Temple–Kato bounds from the top down for a well between two plateaus

(a) A particle on the line has H = −d²/dx² + V with V = 8 tanh⁴x + (1/2) tanh²x + 2 tanh x (ħ²/2m = 1). E₀ < E₁ < … are its levels. Starting from a crude lower bound on E₂, enclose E₁ and then E₀.
(b) As in (a), with V = 8 tanh⁴x + tanh²x + 2 tanh x.

Bounds are rounded outwards (lower ones down, upper ones up), and energy variances are rounded up. Gaps and percentages come from the rounded numbers as printed.

(a) Put t = tanh x ∈ (−1, 1), so that t′ = 1 − t² and V = 8t⁴ + t²/2 + 2t, which tends to 13/2 on the left and 21/2 on the right.

Let E₂ mean the edge of the continuum if there is no third level. The Rosen–Morse potential V₀ = 336t²/25 + 48t/25 has levels eₙ = 336/25 − (16/5 − n)² − (576/625)/(16/5 − n)² while 16/5 − n > 2√6/5, and a continuum from 288/25. Since
  V − V₀ + 16/3 = 8t⁴ − 647t²/50 + 2t/25 + 16/3 = (t + 9/10)²[8(t − 9/10)² + 1/50] + (11t/250 + 41/600) ≥ 0
min–max gives E₂ ≥ 284/25 − 16/3 = 452/75 > 6.

Write η for a state's mean energy and σ² for its variance. For χ = (1/4 + t)φ with φ = e^(−x/2) (sech x)^(3/2), (H − 5)χ = (8t⁵ + 2t⁴ − 33t³/4 − 21t²/16 + 11t/8 + 1/16)φ. Averaging over the normalized φ², (n + 3)⟨tⁿ⁺¹⟩ = n⟨tⁿ⁻¹⟩ − ⟨tⁿ⟩, so ⟨t⟩ = −1/3, ⟨t²⟩ = 1/3, ⟨t³⟩ = −1/5, ⟨t⁴⟩ = 1/5, ⟨t⁵⟩ = −1/7, ⟨t⁶⟩ = 1/7, ⟨t⁷⟩ = −1/9, ⟨t⁸⟩ = 1/9, ⟨t⁹⟩ = −1/11 and ⟨t¹⁰⟩ = 1/11. Then
  ‖χ‖² = ⟨t² + t/2 + 1/16⟩ = 1/3 − 1/6 + 1/16 = 11/48
  (χ, (H − 5)χ) = ⟨8t⁶ + 4t⁵ − 31t⁴/4 − 27t³/8 + 67t²/64 + 13t/32 + 1/64⟩ = 8/7 − 4/7 − 31/20 + 27/40 + 67/192 − 13/96 + 1/64 = −25/336
  ‖(H − 5)χ‖² = ⟨64t¹⁰ + 32t⁹ − 128t⁸ − 54t⁷ + 1357t⁶/16 + 901t⁵/32 − 5303t⁴/256 − 297t³/64 + 221t²/128 + 11t/64 + 1/256⟩ = 64/11 − 32/11 − 128/9 + 6 + 1357/112 − 901/224 − 5303/1280 + 297/320 + 221/384 − 11/192 + 1/256 = 557/6336
so η₁ = 5 + (−25/336)/(11/48) = 360/77 and σ₁² = (557/6336)/(11/48) − (25/77)² < 0.279. As (H − E₁)(H − 6) ≥ 0, E₁ ≥ 360/77 − 0.279/(6 − 360/77) > 4.464.

Now E₁ ≥ 22/5 serves in Temple's inequality for the lowest level. For ψ = φ = e^(−x/2) sech²x, (H − 7/4)ψ = (8t⁴ − 11t²/2)φ. Averaging over the normalized φ², (n + 4)⟨tⁿ⁺¹⟩ = n⟨tⁿ⁻¹⟩ − ⟨tⁿ⟩, so ⟨t²⟩ = 1/4, ⟨t⁴⟩ = 1/8, ⟨t⁶⟩ = 5/64 and ⟨t⁸⟩ = 7/128. Then
  (ψ, (H − 7/4)ψ) = ⟨8t⁴ − 11t²/2⟩ = 1 − 11/8 = −3/8
  ‖(H − 7/4)ψ‖² = ⟨64t⁸ − 88t⁶ + 121t⁴/4⟩ = 7/2 − 55/8 + 121/32 = 13/32
so η = 7/4 − 3/8 = 11/8 and σ² = 13/32 − (3/8)² = 17/64. Thus E₀ ≥ 11/8 − (17/64)/(22/5 − 11/8) = 623/484 > 1.287.

Since E₀ ≤ 11/8, also (H − 11/8)(H − E₁) ≥ 0, and χ gives Kato's E₁ ≤ 360/77 + 0.279/(360/77 − 11/8) < 4.760.

So 1.287 ≤ E₀ ≤ 1.375, a gap of 4.7% of the zero-point energy (1.86). Numerically (uncertified) E₀ ≈ 1.3417. On the same scale the lower bound misses it by 2.9%, and the upper by 1.8%. The interval 4.464 ≤ E₁ ≤ 4.760, around the numerical 4.6479, is 9.0% of the numerical spacing.

(b) Put t = tanh x ∈ (−1, 1), so that t′ = 1 − t² and V = 8t⁴ + t² + 2t, which tends to 7 on the left and 11 on the right.

The Rosen–Morse potential V₀ = 221t²/16 + 13t/8 has levels eₙ = 221/16 − (13/4 − n)² − (169/256)/(13/4 − n)² while 13/4 − n > √13/4, and a continuum from 195/16. Since
  V − V₀ + 11/2 = 8t⁴ − 205t²/16 + 3t/8 + 11/2 = (t + 9/10)²[8(t − 9/10)² + 59/400] + (219t/2000 + 5269/40000) ≥ 0
min–max gives E₂ ≥ 4731/400 − 11/2 = 2531/400 > 25/4.

For χ = (1/4 + t)φ with φ = e^(−x/2) (sech x)^(3/2), (H − 5)χ = (8t⁵ + 2t⁴ − 31t³/4 − 19t²/16 + 11t/8 + 1/16)φ. Averaging over the normalized φ², (n + 3)⟨tⁿ⁺¹⟩ = n⟨tⁿ⁻¹⟩ − ⟨tⁿ⟩, so ⟨t⟩ = −1/3, ⟨t²⟩ = 1/3, ⟨t³⟩ = −1/5, ⟨t⁴⟩ = 1/5, ⟨t⁵⟩ = −1/7, ⟨t⁶⟩ = 1/7, ⟨t⁷⟩ = −1/9, ⟨t⁸⟩ = 1/9, ⟨t⁹⟩ = −1/11 and ⟨t¹⁰⟩ = 1/11. Then
  ‖χ‖² = ⟨t² + t/2 + 1/16⟩ = 1/3 − 1/6 + 1/16 = 11/48
  (χ, (H − 5)χ) = ⟨8t⁶ + 4t⁵ − 29t⁴/4 − 25t³/8 + 69t²/64 + 13t/32 + 1/64⟩ = 8/7 − 4/7 − 29/20 + 5/8 + 23/64 − 13/96 + 1/64 = −47/3360
  ‖(H − 5)χ‖² = ⟨64t¹⁰ + 32t⁹ − 120t⁸ − 50t⁷ + 1237t⁶/16 + 797t⁵/32 − 5031t⁴/256 − 271t³/64 + 223t²/128 + 11t/64 + 1/256⟩ = 64/11 − 32/11 − 40/3 + 50/9 + 1237/112 − 797/224 − 5031/1280 + 271/320 + 223/384 − 11/192 + 1/256 = 3419/55440
so η₁ = 5 + (−47/3360)/(11/48) = 3803/770 and σ₁² = (3419/55440)/(11/48) − (47/770)² < 0.266. As (H − E₁)(H − 25/4) ≥ 0, E₁ ≥ 3803/770 − 0.266/(25/4 − 3803/770) > 4.736.

Now E₁ ≥ 14/3 serves in Temple's inequality for the lowest level. For ψ = φ = e^(−x/2) (sech x)^(7/3), (H − 25/12)ψ = (8t⁴ − 61t²/9 − t/3)φ. Averaging over the normalized φ², (n + 14/3)⟨tⁿ⁺¹⟩ = n⟨tⁿ⁻¹⟩ − ⟨tⁿ⟩, so ⟨t⟩ = −3/14, ⟨t²⟩ = 3/14, ⟨t³⟩ = −27/280, ⟨t⁴⟩ = 27/280, ⟨t⁵⟩ = −81/1456, ⟨t⁶⟩ = 81/1456 and ⟨t⁸⟩ = 243/6656. Then
  (ψ, (H − 25/12)ψ) = ⟨8t⁴ − 61t²/9 − t/3⟩ = 27/35 − 61/42 + 1/14 = −64/105
  ‖(H − 25/12)ψ‖² = ⟨64t⁸ − 976t⁶/9 − 16t⁵/3 + 3721t⁴/81 + 122t³/27 + t²/9⟩ = 243/104 − 549/91 + 27/91 + 3721/840 − 61/140 + 1/42 = 225/364
so η = 25/12 − 64/105 = 619/420 and σ² = 225/364 − (64/105)² < 0.247. Thus E₀ ≥ 619/420 − 0.247/(14/3 − 619/420) > 1.396.

Since E₀ ≤ 619/420, also (H − 619/420)(H − E₁) ≥ 0, and χ gives Kato's E₁ ≤ 3803/770 + 0.266/(3803/770 − 619/420) < 5.016.

So 1.396 ≤ E₀ ≤ 1.474, a gap of 4.1% of the zero-point energy (1.91). Numerically (uncertified) E₀ ≈ 1.4547. On the same scale the lower bound misses it by 3.1%, and the upper by 1.0%. The interval 4.736 ≤ E₁ ≤ 5.016, around the numerical 4.8996, is 8.1% of the numerical spacing.